Raising a lower bound with T1 and T2 operators, a few at a time: 5 electrons in 5 orbitals of CH₂=CHCH₂···H···NH₂ with H1 1.13 Å from C2 and 1.71 Å from N

The reacting complex CH₂=CHCH₂···H···NH₂, with H1 1.13 Å from C2 and 1.71 Å from N, in a straight line. Bond lengths in Å: N–H11 1.01. We keep 5 electrons in 5 localized ROHF/cc-pVDZ orbitals of the doublet, and freeze the other 28. Filled in the mean field: 1 = σ(N–H11), 2 = σ(H1–C2). Half filled: 3 = p(N). Empty: 4 = σ*(N–H11), 5 = σ*(H1–C2).

Let a_p and b_p remove an up and a down electron from orbital p, and E_pq = a_p†a_q + b_p†b_q. Then H = Σ h_pq E_pq + ½ Σ (pq|rs) (E_pq E_rs − δ_qr E_ps) is defined by these rounded integrals, with h_pq = h_qp and (pq|rs) = (qp|rs) = (rs|pq). Any others are set to zero. That can drop small repulsion integrals, apart from their mean field, which we add to h. With that and the rounding, this H is only a model of the active space. Energies are in millihartree.
h11 = −2591, h22 = −2020, h33 = −2097, h44 = −1553, h55 = −1185, h12 = −19, h13 = 37, h14 = −220, h15 = 14, h23 = 91, h24 = −5, h25 = −137, h35 = −60, h45 = 12
(11|11) = 774, (11|22) = 229, (11|33) = 559, (11|44) = 677, (11|55) = 252, (22|22) = 668, (22|33) = 276, (22|44) = 220, (22|55) = 623, (33|33) = 654, (33|44) = 517, (33|55) = 306, (44|44) = 657, (44|55) = 243, (55|55) = 633
(13|13) = 47, (14|14) = 166, (15|15) = 3, (23|23) = 20, (25|25) = 149, (34|34) = 25, (35|35) = 22, (45|45) = 3
(11|12) = 3, (11|14) = 50, (11|15) = −4, (11|23) = −47, (11|24) = −2, (11|25) = 34, (11|35) = 62, (11|45) = 5, (22|12) = −3, (22|13) = −17, (22|14) = 23, (22|15) = −5, (22|23) = 55, (22|24) = 9, (22|25) = 20, (22|35) = −38, (22|45) = −2, (33|12) = 2, (33|13) = −4, (33|14) = 138, (33|23) = −56, (33|25) = 42, (33|34) = 4, (33|35) = 71, (33|45) = 8, (44|12) = 2, (44|14) = 16, (44|15) = −2, (44|23) = −43, (44|24) = −3, (44|25) = 32, (44|35) = 56, (44|45) = 7, (55|12) = −3, (55|13) = −18, (55|14) = 34, (55|15) = −5, (55|23) = 40, (55|24) = 8, (55|25) = 33, (55|34) = −2, (55|35) = −33
(12|13) = −5, (12|34) = −3, (13|14) = −2, (13|15) = 8, (13|24) = −3, (13|25) = −5, (13|34) = 28, (13|45) = 6, (14|23) = −15, (14|25) = 6, (14|34) = 4, (14|35) = 24, (15|25) = −2, (15|34) = 6, (15|45) = 2, (23|24) = 2, (23|25) = −22, (23|35) = −16, (24|34) = −3, (25|34) = −2, (25|35) = 18, (25|45) = 3, (34|45) = 5, (35|45) = 2

E₀ is the lowest energy of this finite-basis H for 5 electrons with total spin 1/2. ⟨H⟩ is linear in the moments γ_pq = ⟨E_pq⟩ and Γ(pq|rs) = ⟨E_pq E_rs⟩ − δ_qr γ_ps, the spin-free one- and two-electron reduced density matrices (RDMs). As H is real, we can take the state to be real, with γ_pq = γ_qp and Γ(pq|rs) = Γ(rs|pq) = Γ(qp|sr). Minimizing ⟨H⟩ over all values of the moments that meet a chosen set of necessary conditions is a semidefinite program, and gives a lower bound (the variational 2-RDM method, or bootstrap).

Our operators are the excitations E_pq, the triplet excitations M_pq = √6 b_p†a_q, the singlet pairs S_pq = b_q a_p + b_p a_q, the triplet pairs T_pq = √6 a_q a_p, the hole pairs S† and T†, and c_p = √2 a_p and c†. The square roots only clear fractions. Averaging a state over all directions of its spin leaves γ and Γ unchanged, so we always do so, for trial states too. Then γ and Γ determine the averages of our operators' products, through ⟨a_p†a_q⟩ = γ_pq/2, ⟨a_p†b_r†b_s a_q⟩ = [2Γ(pq|rs) + Γ(ps|rq)]/6 and ⟨a_p†a_r†a_s a_q⟩ = [Γ(pq|rs) − Γ(ps|rq)]/6, and the same with a and b exchanged.

The N-representability conditions that we impose are:
- Sum rules, two for the number of electrons and one for the total spin: Σ γ_pp = 5, Σ_r Γ(pq|rr) = 4γ_pq and Σ Γ(pq|qp) = −4.
- The square O†O has ⟨O†O⟩ ≥ 0 for every real combination O of the operators in a chosen basis, so that their moment matrix ⟨A†B⟩ is positive semidefinite. It has a block for each type of operator, and the constant 1 counts as type E. Complete blocks give the P (S, T), Q (S†, T†) and G (E, M) conditions.

For a cubic operator O, the three-body terms cancel in the anticommutator {O†, O} = O†O + OO†, which we take as its square. So ⟨{O†, O}⟩ ≥ 0 is one more condition on the same moments (Erdahl). Cubic operators in the basis get blocks of their own, with entries ⟨{A†, B}⟩. The blocks Ec and Ma hold the products E_pq c_r (spin 1/2) and M_pq a_r (spin 3/2), and if complete they give the T2 condition. Sc and Ta hold S_pq c_r (spin 1/2) and T_pq a_r (spin 3/2), and give T1. Not all are independent, as S_pq c_r + S_qr c_p + S_rp c_q = 0. As in the T2′ condition, block Ec can also take linear operators L′ and L″, through ⟨(O + L′)†(O + L′) + (O + L″)(O + L″)†⟩ ≥ 0. We still write this as ⟨{O†, O}⟩, counting L′ and L″ among O's terms and marking them, as in c1′ and c1″.

This H is small enough to diagonalize, so we do that first. To make a trial state, we take the main kets of the exact lowest state, and optimize and round their amplitudes. This trial state, which we don't normalize, gives an upper bound. In its kets, pq creates the singlet pair a_p†b_q† + a_q†b_p†, pp creates a_p†b_p†, and a lone p creates a_p†.
ψ = 1000|11 22 3⟩ − 89|22 44 3⟩ − 85|11 55 3⟩ + 37|22 34 1⟩ − 23|11 35 2⟩ − 20|11 33 5⟩ + 15|14 22 3⟩ + 13|11 55 2⟩ − 11|11 25 3⟩ − 11|14 22 5⟩ + 9|11 33 2⟩ + 8|44 55 3⟩ − 7|14 33 2⟩ − 5|11 22 5⟩ − 4|15 22 4⟩ + 4|22 33 5⟩ − 3|25 33 1⟩ − 3|34 55 1⟩ + 2|12 33 4⟩ − 2|12 55 3⟩ − 2|14 25 3⟩ + 2|33 44 5⟩ + 2|35 44 2⟩
Its energy is U ≈ −7388.966, and its correlation energy, counted from its first ket, is 31. The orbitals hold 1.98, 1.98, 1.00, 0.02 and 0.02 electrons. By the gap we mean U minus the lower bound, and by a gain or loss a rise or fall of the lower bound. We also use E₀ to judge our progress and decide when to stop.

We start with every linear and quadratic operator in the basis. The bound is then −7392.49.

At each step we look for single operators or small groups that would rule out the current minimizer, and shortlist them, mainly by cheap estimates that use ψ. We try each candidate by solving again, and keep the one that raises the bound most per operator. Those that we show or work through are picked afterwards: the winner, and a sample that favours large gains and violations. Choices are made before rounding, and ties or very near ties are broken arbitrarily. Gains, losses and computed bounds follow from the rounded gaps, so a very small gain or loss shows as zero. Moments, matrix entries, weights and other diagnostics are each rounded from unrounded values, so they can disagree in the last digits, or show as zero when small. Numbers are computed in floating point unless they are called proved. Proved bounds are rounded outwards, and the windows between them come from the printed numbers, as do percentages. By the minimizer we mean the optimal moments, taken near their analytic centre if they aren't unique.

The dual solution is a certificate: it writes ⟨H⟩ as the bound plus nonnegative terms, such as weighted squares. A term's slack is its value in ψ, so the slacks add up to the gap and show where the bound, or ψ, falls short. In a tight certificate, an operator's square can therefore have a large weight only if the operator nearly annihilates ψ. A certificate's split into squares isn't unique, so squares that we quote in different places can come from different splits. If a square averages to −v at the minimizer, forcing it up to zero should raise the bound by about kv²/2, where k is its stiffness. A new operator often gains more than that, since it allows other squares too. One extra solve gives the stiffness of every square: 1/k = gᵀ(∇²Φ)⁻¹g, where g is the gradient of that average with respect to the independent moments, and Φ = −μ Σ log det is the interior-point solver's barrier, summed over the blocks and scalar inequalities, at the central path's point with μ = gap/200.

Step 1. The gap is 3.52. We try 23 candidates, and show 9.
The off-diagonal moments that lower the minimizer's energy most, relative to ψ, are Γ(13|34) = −0.087 (−0.056 in ψ; coefficient 56 in ⟨H⟩, counting every term with this moment), Γ(14|14) = −0.185 (−0.176 in ψ; coefficient 166 in ⟨H⟩) and Γ(11|35) = −0.026 (−0.014 in ψ; coefficient 124 in ⟨H⟩).
add | lowest eigenvector of the enlarged matrix | eigenvalue −v | eigenvector's square in ψ | k | kv²/2 | gain
E31c1, E31c4 | E31c4 − 0.09 E31c1 | −0.0079 | 0.0035 | 6200 | 0.19 | 0.14
M11a4, M31a3 | M11a4 − 0.06 M31a3 | −0.010 | 0.0048 | 13000 | 0.65 | 0.49
M31a4 | M31a4 | −0.00077 | 0.00022 | 5900 | <0.01 | 0.00
M33a4, M41a4 | M41a4 − 0.06 M33a4 | −0.011 | 0.0047 | 11000 | 0.67 | 0.45
M43a4 | M43a4 | −0.0020 | 0.0023 | 2600 | 0.01 | 0.01
M53a5 | M53a5 | −0.0047 | 0.0027 | 1000 | 0.01 | 0.01
S23c5 | S23c5 | −0.0051 | 0.0023 | 1200 | 0.02 | 0.01
S24c1 | S24c1 | −0.00054 | 0.0023 | 5900 | <0.01 | 0.00
T13a4 | T13a4 | −0.00052 | 0.000071 | 6000 | <0.01 | 0.00
We keep M11a4 and M31a3. To see why M11a4 and M31a3 go together, note that M11a4|22 34 1⟩ = M31a3|11 22 3⟩. These kets have amplitudes 37 and 1000 in ψ, so they cancel in M11a4 − 0.037 M31a3. Its square averages to 0.0036 in ψ, against 0.0083 for M11a4 alone. The new certificate has M31a3 in the square of M11a4 − 0.06 M31a3, with weight 68, and its cross terms with M31a3 supply 15 of the coefficient 56 of Γ(13|34) in ⟨H⟩.

Step 2. The gap is 3.03. We try 48 candidates, and show 10.
Terms with most slack, taking at most one from each block: the square of E13 − 0.69 E34 + 0.37 E45 + 0.39 + … with weight 47 has 0.7; the square of M44 + 0.86 M14 − 0.5 M25 − 0.07 M41 + … with weight 34 has 0.31; the square of M11a4 − 0.06 M31a3 with weight 68 has 0.29.
(a) The minimizer has γ44 = 0.0201 (0.0181 in ψ) and Γ(11|44) = 0.0005 (0.0024 in ψ). For A = S11c4,
⟨{A†, A}⟩ = 8 − 8γ11 − 4γ44 + 4Γ(11|11) + 4Γ(11|44) = −0.0057
So O = A has ⟨{O†, O}⟩ = −0.0057, against 0.00013 in ψ.
Adding S11c4 would give the enlarged matrix the lowest eigenvalue −0.0057, whose eigenvector's square has stiffness 27000, which suggests a gain of 0.44. It gains 0.34.
(b) The minimizer has Γ(33|44) = 0.0203 (0.0180 in ψ) and Γ(11|44) = 0.0005 (0.0024 in ψ). For A = E31c4,
⟨{A†, A}⟩ = 2γ33 + Γ(11|44) + 2Γ(13|31) − Γ(33|44) = −0.00063
So O = A has ⟨{O†, O}⟩ = −0.00063, against 0.0058 in ψ.
Adding E31c4 would give eigenvalue −0.00063 and stiffness 3300, so we expect less than 0.01. It gains 0.00.
Gains from other candidates: E31c1 and E31c4 → 0.09; M22a4 → 0.01; M32a5 → 0.01; M53a5 → 0.06; M54a5 → 0.01; S11c4 and S35c4 → 0.53; S33c5 → 0.00; T23a5 → 0.07.
We keep S11c4, which takes three electrons from σ(N–H11) and σ*(N–H11).

Step 3. The gap is 2.694. We try 51 candidates, and show 8.
(a) The minimizer has Γ(13|34) = −0.073 (−0.056 in ψ; coefficient 56 in ⟨H⟩) and Γ(33|44) = 0.0207 (0.0180 in ψ). For A = E31c4 and B = E31c1,
⟨{A†, A}⟩ = 2γ33 + Γ(11|44) + 2Γ(13|31) − Γ(33|44) = −0.0020
⟨{A†, B}⟩ = Γ(11|14) − Γ(13|34) − Γ(14|33) = 0.073, ⟨{B†, B}⟩ = γ33 + Γ(11|11) − Γ(11|33) = 1.00
So O = A − 0.1B has ⟨{O†, O}⟩ = −0.0066, against 0.0045 in ψ.
Adding E31c1 and E31c4 would give eigenvalue −0.0072 and stiffness 5400, so we expect 0.14. They gain 0.097, and separately they gain 0.000 and 0.008.
(b) The minimizer has Γ(13|15) = −0.028 (−0.004 in ψ; coefficient 16 in ⟨H⟩) and γ44 = 0.0199 (0.0181 in ψ). For A = S11c4 and B = S35c4,
⟨{A†, A}⟩ = 8 − 8γ11 − 4γ44 + 4Γ(11|11) + 4Γ(11|44) = 0
⟨{A†, B}⟩ = 4Γ(13|15) = −0.112, ⟨{B†, B}⟩ = 4 − 2γ33 − 2γ44 − 2γ55 + Γ(33|44) + 2Γ(33|55) + 2Γ(35|53) + Γ(44|55) = 1.98
So O = A + 0.06B has ⟨{O†, O}⟩ = −0.0063, against 0.0053 in ψ.
Adding S35c4 would give eigenvalue −0.0063 and stiffness 7700, so we expect 0.15. It gains 0.196.
(c) The minimizer has Γ(35|53) = −0.001 (−0.007 in ψ; coefficient 22 in ⟨H⟩) and γ55 = 0.0168 (0.0161 in ψ). For A = T23a5,
⟨{A†, A}⟩ = 6 − 3γ22 − 3γ33 − 3γ55 + Γ(22|33) + Γ(22|55) − Γ(23|32) − Γ(25|52) + Γ(33|55) − Γ(35|53) = −0.009
So O = A has ⟨{O†, O}⟩ = −0.0090, against 0.00006 in ψ.
Adding T23a5 would give eigenvalue −0.0093 and stiffness 3400, so we expect 0.15. It gains 0.124.
Gains from other candidates: M22a3 → 0.003; M53a5 → 0.044; S13c4 and S44c3 → 0.123; S33c5 → 0.002; S34c5 → 0.105.
We keep S35c4, which takes three electrons from p(N), σ*(N–H11) and σ*(H1–C2). The new certificate has S35c4 in the square of S11c4 + 0.016 S35c4, with weight 94, and its cross terms with S35c4 supply 12 of the coefficient 16 of Γ(13|15) in ⟨H⟩.

Step 4. The gap is 2.498. We try 50 candidates, and show 11.
(a) The minimizer has Γ(35|53) = −0.002 (−0.007 in ψ; coefficient 22 in ⟨H⟩). For A = T23a5,
⟨{A†, A}⟩ = 6 − 3γ22 − 3γ33 − 3γ55 + Γ(22|33) + Γ(22|55) − Γ(23|32) − Γ(25|52) + Γ(33|55) − Γ(35|53) = −0.010
So O = A has ⟨{O†, O}⟩ = −0.010, against 0.0001 in ψ.
Adding T23a5 would give eigenvalue −0.010 and stiffness 3500, so we expect 0.18. It gains 0.190.
(b) The minimizer has Γ(13|34) = −0.072 (−0.056 in ψ; coefficient 56 in ⟨H⟩) and Γ(33|44) = 0.0208 (0.0180 in ψ). For A = E31c4 and B = E31c1,
⟨{A†, A}⟩ = 2γ33 + Γ(11|44) + 2Γ(13|31) − Γ(33|44) = −0.003
⟨{A†, B}⟩ = Γ(11|14) − Γ(13|34) − Γ(14|33) = 0.072, ⟨{B†, B}⟩ = γ33 + Γ(11|11) − Γ(11|33) = 1.00
So O = A − 0.1B has ⟨{O†, O}⟩ = −0.0074, against 0.0045 in ψ.
Adding E31c1 and E31c4 would give eigenvalue −0.0085 and stiffness 6000, so we expect 0.22. They gain 0.136, and separately they gain 0.000 and 0.022.
(c) The minimizer has γ44 = 0.0202 (0.0181 in ψ) and Γ(22|44) = 0.0336 (0.0357 in ψ). For A = S24c5 and B = S35c4,
⟨{A†, A}⟩ = 4 − 2γ22 − 2γ44 − 2γ55 + 2Γ(22|44) + Γ(22|55) + 2Γ(24|42) + Γ(44|55) = −0.00014
⟨{A†, B}⟩ = γ23 − Γ(23|44) − Γ(23|55) − Γ(24|43) − Γ(25|53) = −0.020, ⟨{B†, B}⟩ = 4 − 2γ33 − 2γ44 − 2γ55 + Γ(33|44) + 2Γ(33|55) + 2Γ(35|53) + Γ(44|55) = 1.98
So O = A + 0.01B has ⟨{O†, O}⟩ = −0.00034, against 0.0020 in ψ.
Adding S24c5 would give eigenvalue −0.00061 and stiffness 6500, so we expect 0.001. It gains 0.006.
Gains from other candidates: E34c1 → 0.003; E51c4 → 0.002; E54c1 → 0.001; M22a3 → 0.026; M32a5 → 0.071; M53a5 → 0.048; S13c4 and S44c3 → 0.147; S24c1 → 0.004.
We keep T23a5, which takes three electrons from σ(H1–C2), p(N) and σ*(H1–C2).

Step 5. The gap is 2.308. We try 52 candidates, and show 4.
Off the diagonal, the energy is lowered most by Γ(11|35) = −0.027 (−0.014 in ψ; coefficient 124 in ⟨H⟩), γ23 = −0.017 (−0.011 in ψ; coefficient 182 in ⟨H⟩), Γ(13|34) = −0.078 (−0.056 in ψ; coefficient 56 in ⟨H⟩) and Γ(13|22) = 0.029 (0.000 in ψ; coefficient −34 in ⟨H⟩).
Gains from some candidates: M51a3 → 0.076; M51a4 and M53a5 → 0.015; S33c5 → 0.013; T12a4 → 0.015.
A larger group can help where its members can't. So when progress is slow, we may also add many of a block's operators at once, and repeatedly drop those that the certificate needs least. Of the groups along the way that are small enough for one step (never over 14) and keep over 15% of the gain that the pruning starts with, we take the one that gains most per operator. Blocks that are hardly violated or lack fewer than four operators are left out. A dash means that the operators added gain too little to be worth pruning, or that pruning left no such group. In block Ec the pruning starts from only 64 of the missing operators.
block | lowest eigenvalue if complete | missing operators | gain from all | group left by pruning | its gain | per operator
Ec | −0.027 | 135 | 2.211 | E13c1, E13c4, E22c5, E23c2, E31c1, E31c4, E34c4, E41c3, E43c1, E43c4, E44c3, E53c5, c5″ | 0.438 | 0.034
Ma | −0.015 | 48 | 1.340 | M11a3, M11a5, M13a4, M22a3, M23a5, M33a5, M41a3, M43a4, M52a5, M53a5 | 0.637 | 0.064
Sc | −0.026 | 48 | 1.788 | S22c5, S23c5, S25c4, S33c1, S33c4, S35c1, S44c1, S55c3 | 0.287 | 0.036
Ta | −0.0077 | 9 | 0.192 | T12a5, T13a5, T23a4, T24a5, T34a5 | 0.122 | 0.024
We keep M51a3, which takes two electrons from σ(N–H11) and p(N) and puts one into σ*(H1–C2).

Step 6. The gap is 2.232. We try 52 candidates, and show 9.
The minimizer has Γ(33|55) = 0.0130 (0.0160 in ψ). For A = S33c5,
⟨{A†, A}⟩ = 8 − 8γ33 − 4γ55 + 4Γ(33|33) + 4Γ(33|55) = −0.013
So O = A has ⟨{O†, O}⟩ = −0.013, against 0.0025 in ψ.
Adding S33c5 would give eigenvalue −0.013 and stiffness 250, so we expect 0.021. It gains 0.016.
Other candidates:
add | eigenvector | −v | in ψ | k | kv²/2 | gain
E31c1, E31c4, E34c4 | E31c4 − 0.07 E31c1 + 0.07 E34c4 | −0.010 | 0.0013 | 4500 | 0.23 | 0.102
M22a4 | 0.8 M11a4 + 0.6 M22a4 − 0.04 M31a3 + … | −0.0023 | 0.0040 | 6600 | 0.017 | 0.016
M51a4, M53a5 | 0.8 M53a5 + 0.6 M51a4 + … | −0.0073 | 0.0029 | 1100 | 0.029 | 0.015
S15c2 | 0.8 S11c4 + 0.6 S15c2 + … | −0.00062 | 0.00048 | 12000 | 0.002 | 0.004
S23c5 | S23c5 + … | −0.0037 | 0.0024 | 1100 | 0.008 | 0.007
S25c4 | 0.8 S11c4 − 0.6 S25c4 + … | −0.00090 | 0.00067 | 8400 | 0.003 | 0.004
S55c4 | S11c4 + 0.022 S55c4 + … | −0.0038 | 0.0039 | 5300 | 0.038 | 0.074
T12a4 | 0.8 T12a4 − 0.6 T23a5 | −0.0067 | 0.0025 | 1300 | 0.029 | 0.016
We keep S55c4, which takes three electrons from σ*(N–H11) and σ*(H1–C2).

Step 7. The gap is 2.158. We try 69 candidates, and show 11.
Terms with most slack: the square of M11a4 − 0.06 M31a3 + … with weight 125 has 0.5; the square of M25 − 0.71 M14 − 0.34 M22 − 0.33 M55 + … with weight 96 has 0.25.
The minimizer has Γ(11|55) = 0.0285 (0.0317 in ψ). For A = T12a5 and B = T23a4,
⟨{A†, A}⟩ = 6 − 3γ11 − 3γ22 − 3γ55 + Γ(11|22) + Γ(11|55) − Γ(12|21) − Γ(15|51) + Γ(22|55) − Γ(25|52) = −0.0003
⟨{A†, B}⟩ = −Γ(13|54) + Γ(14|53) = 0.0083, ⟨{B†, B}⟩ = 6 − 3γ22 − 3γ33 − 3γ44 + Γ(22|33) + Γ(22|44) − Γ(23|32) − Γ(24|42) + Γ(33|44) − Γ(34|43) = 0.046
So O = A − 0.2B has ⟨{O†, O}⟩ = −0.0018, against 0.0031 in ψ.
Adding T12a5 and T23a4 would give eigenvalue −0.0018 and stiffness 4200, so we expect 0.007. They gain 0.006, and separately they gain 0.001 and 0.002.
Other candidates:
add | eigenvector | −v | in ψ | k | kv²/2 | gain
E31c1, E31c4, E34c1, E34c4 | 0.8 E31c4 − 0.6 E34c1 − 0.1 E31c1 + 0.09 E34c4 | −0.014 | 0.0018 | 2600 | 0.25 | 0.177
E31c1, E31c4, E34c1, E34c4, E54c1 | 0.7 E31c4 − 0.5 E34c1 − 0.5 E54c1 + 0.1 E34c4 + … | −0.019 | 0.0025 | 1400 | 0.25 | 0.286
M13a4 | M11a4 − 0.06 M31a3 + 0.019 M13a4 + … | −0.0011 | 0.0054 | 18000 | 0.011 | 0.020
M21a3, M43a4, M51a4 | 0.9 M51a4 − 0.4 M43a4 − 0.3 M11a4 − 0.1 M21a3 + … | −0.0040 | 0.0041 | 1500 | 0.012 | 0.041
M22a4 | 0.8 M11a4 + 0.6 M22a4 − 0.04 M31a3 + … | −0.0021 | 0.0040 | 6300 | 0.014 | 0.013
M43a4 | 0.8 M11a4 + 0.6 M43a4 − 0.04 M31a3 + … | −0.0016 | 0.0035 | 6500 | 0.008 | 0.023
M51a4, M51a5, M53a4, M53a5, M54a5 | 0.6 M53a5 + 0.5 M54a5 + 0.4 M51a5 + 0.4 M51a4 + … | −0.0093 | 0.0042 | 1100 | 0.048 | 0.082
S23c4 | S11c4 + 0.2 S23c4 + … | −0.0016 | 0.0021 | 2900 | 0.004 | 0.007
S33c5 | S33c5 | −0.014 | 0.0026 | 240 | 0.024 | 0.014
T12a4 | 0.9 T12a4 − 0.5 T23a5 | −0.0062 | 0.0028 | 1200 | 0.023 | 0.012
We keep E31c1, E31c4, E34c1, E34c4 and E54c1.

Step 8. The gap is 1.872. We try 50 candidates, and show 12.
(a) The minimizer has γ44 = 0.0194 (0.0181 in ψ). For A = T13a4,
⟨{A†, A}⟩ = 6 − 3γ11 − 3γ33 − 3γ44 + Γ(11|33) + Γ(11|44) − Γ(13|31) − Γ(14|41) + Γ(33|44) − Γ(34|43) = −0.0040
So O = A has ⟨{O†, O}⟩ = −0.0040, against 0.00007 in ψ.
Adding T13a4 would give eigenvalue −0.0041 and stiffness 24000, so we expect 0.20. It gains 0.250.
(b) The minimizer has Γ(13|34) = −0.073 (−0.056 in ψ; coefficient 56 in ⟨H⟩). For A = M11a4, B = M31a5, C = M31a3 and D = M51a3,
⟨{A†, A}⟩ = 3γ11 − 3Γ(11|11) − Γ(11|44) − 2Γ(14|41) = 0.00835
⟨{A†, B}⟩ = −2Γ(13|54) − Γ(14|53) = 0.0031, ⟨{B†, B}⟩ = 3γ33 − 2Γ(11|33) + Γ(11|55) − Γ(13|31) − Γ(15|51) − 2Γ(33|55) − Γ(35|53) = 0.039
⟨{A†, C}⟩ = −2Γ(13|34) − Γ(14|33) = 0.1535, ⟨{B†, C}⟩ = Γ(11|35) − Γ(13|51) − 3Γ(33|35) = −0.030, ⟨{C†, C}⟩ = 3γ33 − Γ(11|33) − 2Γ(13|31) − 3Γ(33|33) = 2.99
⟨{A†, D}⟩ = −Γ(14|35) − 2Γ(15|34) = 0.038, ⟨{B†, D}⟩ = −3Γ(35|35) = 0.00, ⟨{C†, D}⟩ = 3γ35 − 2Γ(11|35) − Γ(13|51) − 3Γ(33|35) = 0.02, ⟨{D†, D}⟩ = 3γ55 + Γ(11|33) − 2Γ(11|55) − Γ(13|31) − Γ(15|51) − 2Γ(33|55) − Γ(35|53) = 2.96
So O = A − 0.1B − 0.05C − 0.01D has ⟨{O†, O}⟩ = −0.00050, against 0.0041 in ψ.
Adding M31a5 would give eigenvalue −0.00053 and stiffness 110000, so we expect 0.015. It gains 0.030.
(c) The minimizer has Γ(12|31) = 0.023 (0.010 in ψ; coefficient −10 in ⟨H⟩). For A = E21c4, B = E34c1 and C = E31c1,
⟨{A†, A}⟩ = 2γ22 + Γ(11|44) + 2Γ(12|21) − Γ(22|44) = 0.002
⟨{A†, B}⟩ = −γ23 − Γ(12|31) − Γ(24|43) = −0.0079, ⟨{B†, B}⟩ = 2γ33 − Γ(11|33) + Γ(11|44) + 2Γ(34|43) = 0.012
⟨{A†, C}⟩ = −Γ(13|24) − Γ(14|23) = −0.027, ⟨{B†, C}⟩ = Γ(11|14) + Γ(13|34) = −0.081, ⟨{C†, C}⟩ = γ33 + Γ(11|11) − Γ(11|33) = 1.00
So O = A + 0.8B + 0.1C has ⟨{O†, O}⟩ = −0.011, against 0.0053 in ψ.
Adding E21c4 would give eigenvalue −0.012 and stiffness 1000, so we expect 0.072. It gains 0.074.
Gains from other candidates: E14c1 → 0.011; E22c4 → 0.010; E24c1 → 0.046; M13a4 → 0.020; M31a4 → 0.012; M43a4 → 0.024; M54a5 → 0.008; S23c4 → 0.034; T13a4 and T24a5 → 0.264.
We keep T13a4, which takes three electrons from σ(N–H11), p(N) and σ*(N–H11). Since T13a4 takes an electron from the nearly empty σ*(N–H11), and its adjoint puts an electron into the nearly full σ(N–H11), both nearly annihilate ψ, and its square averages to only 0.0001 there. The new certificate has T13a4 in the square of T13a4 − 0.04 T23a5, with weight 125.

Step 9. The gap is 1.622. We try 50 candidates, and show 14.
(a) The minimizer has Γ(13|22) = 0.021 (0.000 in ψ; coefficient −34 in ⟨H⟩) and Γ(12|23) = −0.011 (0.000 in ψ; coefficient 0 in ⟨H⟩). For A = T23a5 and B = T12a5,
⟨{A†, A}⟩ = 6 − 3γ22 − 3γ33 − 3γ55 + Γ(22|33) + Γ(22|55) − Γ(23|32) − Γ(25|52) + Γ(33|55) − Γ(35|53) = 0
⟨{A†, B}⟩ = 3γ13 + Γ(12|23) − Γ(13|22) − Γ(13|55) + Γ(15|53) = −0.0015, ⟨{B†, B}⟩ = 6 − 3γ11 − 3γ22 − 3γ55 + Γ(11|22) + Γ(11|55) − Γ(12|21) − Γ(15|51) + Γ(22|55) − Γ(25|52) = 0.0025
So O = A + 0.5B has ⟨{O†, O}⟩ = −0.00088, against 0.00065 in ψ.
Adding T12a5 would give eigenvalue −0.00073 and stiffness 4700, so we expect 0.001. It gains 0.003.
(b) The minimizer has Γ(33|44) = 0.0205 (0.0180 in ψ) and Γ(13|34) = −0.060 (−0.056 in ψ; coefficient 56 in ⟨H⟩). For A = E31c4, B = E31c1, C = E34c4 and D = E51c1,
⟨{A†, A}⟩ = 2γ33 + Γ(11|44) + 2Γ(13|31) − Γ(33|44) = 0.00673
⟨{A†, B}⟩ = Γ(11|14) − Γ(13|34) − Γ(14|33) = 0.0600, ⟨{B†, B}⟩ = γ33 + Γ(11|11) − Γ(11|33) = 1.00
⟨{A†, C}⟩ = Γ(13|34) + Γ(14|44) = −0.0593, ⟨{B†, C}⟩ = Γ(14|14) = −0.178, ⟨{C†, C}⟩ = γ33 − Γ(33|44) + Γ(44|44) = 1.00
⟨{A†, D}⟩ = −Γ(14|35) − Γ(15|34) = 0.0488, ⟨{B†, D}⟩ = γ35 − Γ(11|35) = 0.02, ⟨{C†, D}⟩ = 0, ⟨{D†, D}⟩ = γ55 + Γ(11|11) − Γ(11|55) = 1.97
So O = A − 0.05B + 0.05C − 0.02D has ⟨{O†, O}⟩ = −0.00043, against 0.00068 in ψ.
Adding E51c1 would give eigenvalue −0.0012 and stiffness 100000, so we expect 0.072. It gains 0.073.
Gains from other candidates: E12c4 → 0.016; E14c1 → 0.009; E21c4 → 0.057; E24c1 → 0.039; E34c2 → 0.007; E54c4 → 0.065; M31a5 → 0.025; S24c3 → 0.006; S33c1 and S35c1 → 0.047; T12a4 → 0.036; T13a5 → 0.010; T24a5 → 0.014.
We keep E51c1, which takes two electrons from σ(N–H11) and puts one into σ*(H1–C2). The new certificate has E51c1 in the square of E31c4 − 0.77 E34c1 − 0.13 E54c1 − 0.023 E51c1 + …, with weight 56, and its cross terms with E51c1 supply 4.7 of the coefficient 12 of Γ(15|34) in ⟨H⟩.

Step 10. The gap is 1.549. We try 50 candidates, and show 7.
Slack in each block or other part of the certificate, leaving out any that rounds to zero: E 0.63, M 0.32, S 0.17, S† 0.10, T 0.11, T† 0.01, Ec 0.07, Ma 0.03, Sc 0.10, Ta 0.01.
(a) The minimizer has γ23 = −0.018 (−0.011 in ψ; coefficient 182 in ⟨H⟩) and Γ(12|31) = 0.023 (0.010 in ψ; coefficient −10 in ⟨H⟩). For A = M31a4 and B = M21a4,
⟨{A†, A}⟩ = 3γ33 − 2Γ(11|33) + Γ(11|44) − Γ(13|31) − Γ(14|41) − 2Γ(33|44) − Γ(34|43) = 0.000
⟨{A†, B}⟩ = 3γ23 − 2Γ(11|23) − Γ(12|31) − 2Γ(23|44) − Γ(24|43) = −0.010, ⟨{B†, B}⟩ = 3γ22 − 2Γ(11|22) + Γ(11|44) − Γ(12|21) − Γ(14|41) − 2Γ(22|44) − Γ(24|42) = 0.007
So O = A + 0.7B has ⟨{O†, O}⟩ = −0.011, against 0.0026 in ψ.
Adding M21a4 and M31a4 would give eigenvalue −0.0069 and stiffness 1300, so we expect 0.031. They gain 0.035, and separately they gain 0.000 and 0.002.
(b) The minimizer has Γ(12|31) = 0.023 (0.010 in ψ; coefficient −10 in ⟨H⟩). For A = E21c4, B = E34c1 and C = E31c1,
⟨{A†, A}⟩ = 2γ22 + Γ(11|44) + 2Γ(12|21) − Γ(22|44) = 0.003
⟨{A†, B}⟩ = −γ23 − Γ(12|31) − Γ(24|43) = −0.0084, ⟨{B†, B}⟩ = 2γ33 − Γ(11|33) + Γ(11|44) + 2Γ(34|43) = 0.008
⟨{A†, C}⟩ = −Γ(13|24) − Γ(14|23) = −0.032, ⟨{B†, C}⟩ = Γ(11|14) + Γ(13|34) = −0.065, ⟨{C†, C}⟩ = γ33 + Γ(11|11) − Γ(11|33) = 1.00
So O = A + 0.9B + 0.1C has ⟨{O†, O}⟩ = −0.014, against 0.0053 in ψ.
Adding E21c4 would give eigenvalue −0.012 and stiffness 920, so we expect 0.066. It gains 0.059.
Gains from other candidates: E15c4 → 0.051; c4″ → 0.010; M31a4 → 0.002; S23c4 → 0.006; T12a4 → 0.037.
We keep E21c4, which takes two electrons from σ(N–H11) and σ*(N–H11) and puts one into σ(H1–C2). Since E21c4 puts an electron into the nearly full σ(H1–C2), and its adjoint puts an electron into the nearly full σ(N–H11), both nearly annihilate ψ, and its square averages to only 0.0026 there. The new certificate has E21c4 in the square of E34c1 − 0.35 E31c4 − 0.31 E54c1 + 0.13 E21c4 + …, with weight 28.

Step 11. The gap is 1.490. We try 52 candidates, and show 8.
add | eigenvector | −v | in ψ | k | kv²/2 | gain
E15c4 | 0.9 E31c4 − 0.4 E34c1 − 0.3 E54c1 + 0.013 E15c4 + … | −0.00065 | 0.0012 | 260000 | 0.055 | 0.053
E24c2 | 0.8 E31c4 − 0.5 E34c1 − 0.2 E54c1 + 0.013 E24c2 + … | −0.00031 | 0.0010 | 76000 | 0.004 | 0.010
E25c4 | 0.8 E31c4 − 0.5 E34c1 − 0.2 E54c1 − 0.015 E25c4 + … | −0.00083 | 0.0011 | 150000 | 0.052 | 0.059
E32c4 | 0.8 E31c4 − 0.4 E34c1 + 0.3 E32c4 − 0.2 E21c4 + … | −0.0036 | 0.0043 | 2300 | 0.015 | 0.030
E35c4 | 0.8 E31c4 − 0.5 E34c1 − 0.1 E54c1 + 0.014 E35c4 + … | −0.00038 | 0.0010 | 37000 | 0.003 | 0.008
S15c3 | S11c4 + 0.2 S15c3 + 0.05 S35c4 + … | −0.00061 | 0.0037 | 9500 | 0.002 | 0.005
S35c1, S44c1 | 0.9 S44c1 − 0.3 S35c1 + 0.3 S11c4 + … | −0.0049 | 0.0028 | 6100 | 0.073 | 0.077
T24a5 | 0.8 T13a4 + 0.6 T24a5 + 0.2 T23a5 | −0.0034 | 0.0013 | 1900 | 0.011 | 0.012
We keep E25c4, which takes two electrons from σ*(N–H11) and σ*(H1–C2) and puts one into σ(H1–C2).

In tables, O combines the new operators, and perhaps some already in the basis, so that its square has a negative average at the minimizer.

Steps 12 and 13, showing only what we keep:
step | gap | add | O | ⟨{O†, O}⟩ | in ψ | gain
12 | 1.431 | E15c4 | E31c4 − 0.5 E54c1 + 0.07 E34c4 − 0.05 E31c1 − 0.02 E51c1 + 0.014 E15c4 | −0.00026 | 0.0016 | 0.055
13 | 1.376 | E32c4 | E31c4 − 0.7 E34c1 + 0.4 E32c4 − 0.1 E31c1 + 0.1 E34c4 | −0.0036 | 0.0064 | 0.035

Step 14. The gap is 1.341. We try 69 candidates, and show 7.
Terms with most slack: the square of E14 − 0.18 E44 − 0.17 E22 + 0.66 + … with weight 496 has 0.22; the square of M25 − 0.54 M14 − 0.23 M22 − 0.16 M55 + … with weight 132 has 0.16.
Gains from some candidates: E24c4 → 0.025; c4″ → 0.009; S33c1 → 0.019; S33c1 and S35c1 → 0.022; S34c2 → 0.003; S35c1 and S44c1 → 0.050; T14a5 → 0.029.
We again add many operators at once and prune them. In block Ec the pruning starts from only 64 of the missing operators.
block | lowest eigenvalue if complete | missing operators | gain from all | group left by pruning | its gain | per operator
Ec | −0.020 | 125 | 1.244 | E23c5, E32c2, E32c5, E53c5, E55c3 | 0.134 | 0.027
Ma | −0.013 | 47 | 0.566 | M11a3, M13a4, M22a3, M23a5, M32a3, M33a5, M41a3, M43a4, M44a5, M51a4, M52a3, M52a5, M53a5 | 0.275 | 0.021
Sc | −0.018 | 47 | 0.919 | S22c5, S23c5, S25c1, S33c1, S55c3 | 0.184 | 0.037
Ta | −0.0066 | 8 | 0.145 | T12a3, T12a4, T12a5, T13a5, T14a5, T23a4, T24a5, T34a5 | 0.145 | 0.018
We keep S22c5, S23c5, S25c1, S33c1 and S55c3.

Steps 15 to 20, showing only what we keep:
step | gap | add | O | ⟨{O†, O}⟩ | in ψ | gain
15 | 1.157 | S23c4 | S25c1 − 0.7 S11c4 − 0.6 S33c1 − 0.3 S23c4 − 0.04 S35c4 | −0.0020 | 0.0035 | 0.039
16 | 1.118 | S33c5, S34c2, S35c2 | S33c5 − 0.9 S35c2 + 0.3 S34c2 | −0.015 | 0.0056 | 0.120
17 | 0.998 | S22c3 | S23c5 − 0.9 S35c2 − 0.04 S22c3 + 0.04 S55c3 | −0.0039 | 0.0010 | 0.040
18 | 0.958 | S33c2 | S35c2 − 0.7 S33c2 + 0.03 S22c3 | −0.0048 | 0.00081 | 0.048
19 | 0.910 | S25c4 | S23c5 − S25c4 + 0.5 S33c5 + 0.02 S55c3 | −0.0054 | 0.0020 | 0.042
20 | 0.868 | S55c2 | S35c2 − 0.9 S55c2 + 0.03 S22c3 | −0.0028 | 0.00060 | 0.043

Step 21. The gap is 0.825. We try 52 candidates, and show 4.
Gains from some candidates: E11c4 → 0.024; E24c2 → 0.022; S22c4 → 0.028; T12a4 and T14a5 → 0.025.
We again add many operators at once and prune them. In block Ec the pruning starts from only 64 of the missing operators.
block | lowest eigenvalue if complete | missing operators | gain from all | group left by pruning | its gain | per operator
Ec | −0.014 | 125 | 0.728 | E14c1, E14c4, E22c1, E33c1, E34c3, E34c5, E35c4, c1′, c1″ | 0.127 | 0.014
Ma | −0.0060 | 47 | 0.197 | M23a5, M33a5, M44a5, M52a5, M53a5 | 0.051 | 0.010
Sc | −0.010 | 34 | 0.403 | S11c2, S11c3, S13c4, S34c1, S44c3, S44c5 | 0.208 | 0.035
Ta | −0.0034 | 8 | 0.050 | – | – | –
We keep S11c2, S11c3, S13c4, S34c1, S44c3 and S44c5.

Step 22, showing only what we keep:
step | gap | add | O | ⟨{O†, O}⟩ | in ψ | gain
22 | 0.617 | S22c4 | S22c5 − 0.8 S25c1 + 0.2 S22c4 + 0.2 S23c4 + 0.03 S55c3 + 0.02 S55c4 | −0.00082 | 0.0050 | 0.041

At steps 7, 10 and 15 we also tried adding many operators at once and pruning them, but got no better small group. With 38 operators added, the bound is −7389.542 and the gap is 0.576. We stop here to keep the program small.

To judge what completing one block would gain, we can add up kv²/2 over the negative eigenvectors that it would have at the last minimizer:
block | lowest eigenvalue | Σ kv²/2 | gain
Ec | −0.0070 | 0.48 | 0.479
Ma | −0.0055 | 0.067 | 0.094
Sc | −0.0065 | 0.11 | 0.154
Ta | −0.0021 | 0.010 | 0.044
Completing every cubic block would leave a gap of 0.095.

To see which of the first 18 choices still matter, we take each out of the final basis in turn:
operators | gain when added | loss if removed now
M11a4, M31a3 | 0.49 | 0.000
S11c4 | 0.34 | 0.024
S35c4 | 0.196 | 0.116
T23a5 | 0.190 | 0.219
M51a3 | 0.076 | 0.000
S55c4 | 0.074 | 0.014
E31c1, E31c4, E34c1, E34c4, E54c1 | 0.286 | 0.089
T13a4 | 0.250 | 0.443
E51c1 | 0.073 | 0.014
E21c4 | 0.059 | 0.042
E25c4 | 0.059 | 0.005
E15c4 | 0.055 | 0.003
E32c4 | 0.035 | 0.001
S22c5, S23c5, S25c1, S33c1, S55c3 | 0.184 | 0.674
S23c4 | 0.039 | 0.129
S33c5, S34c2, S35c2 | 0.120 | 0.343
S22c3 | 0.040 | 0.122
S33c2 | 0.048 | 0.116

The sum-of-squares certificate for the conditions that we chose, rounded to rational numbers and verified in exact arithmetic, proves E₀ ≥ −7389.543. These are some of its main squares:
weight | operator | slack
503 | E14 − 0.23 E22 − 0.21 E55 + 0.85 + … | 0.09
144 | M25 − 0.08 M52 + 0.06 M24 + 0.05 M15 + … | 0.02
123 | S25c1 − 0.51 S33c1 + 0.22 S25c4 − 0.17 S23c4 + … | 0.08
81 | S22c5 − 0.52 S11c4 − 0.46 S33c2 − 0.21 S34c1 + … | 0.07
50 | S35c2 − 0.72 S13c4 + 0.64 S34c1 − 0.39 S23c5 + … | 0.03
39 | S23c5 − 0.6 S34c1 + 0.31 S13c4 + 0.31 S11c4 + … | 0.02
Note that M25|11 55 3⟩ = −M52|11 22 3⟩. These kets have amplitudes −85 and 1000 in ψ, so they cancel in M25 − 0.085 M52. Its square averages to 0.0033 in ψ, against 0.046 for M25 alone.

With the trial state, we have proved −7389.543 ≤ E₀ ≤ −7388.965, a window of 0.578, or 1.9% of ψ's correlation energy. Our earlier diagonalization gave E₀ ≈ −7389.039, so the lower bound is off by 0.504 and the upper by 0.074.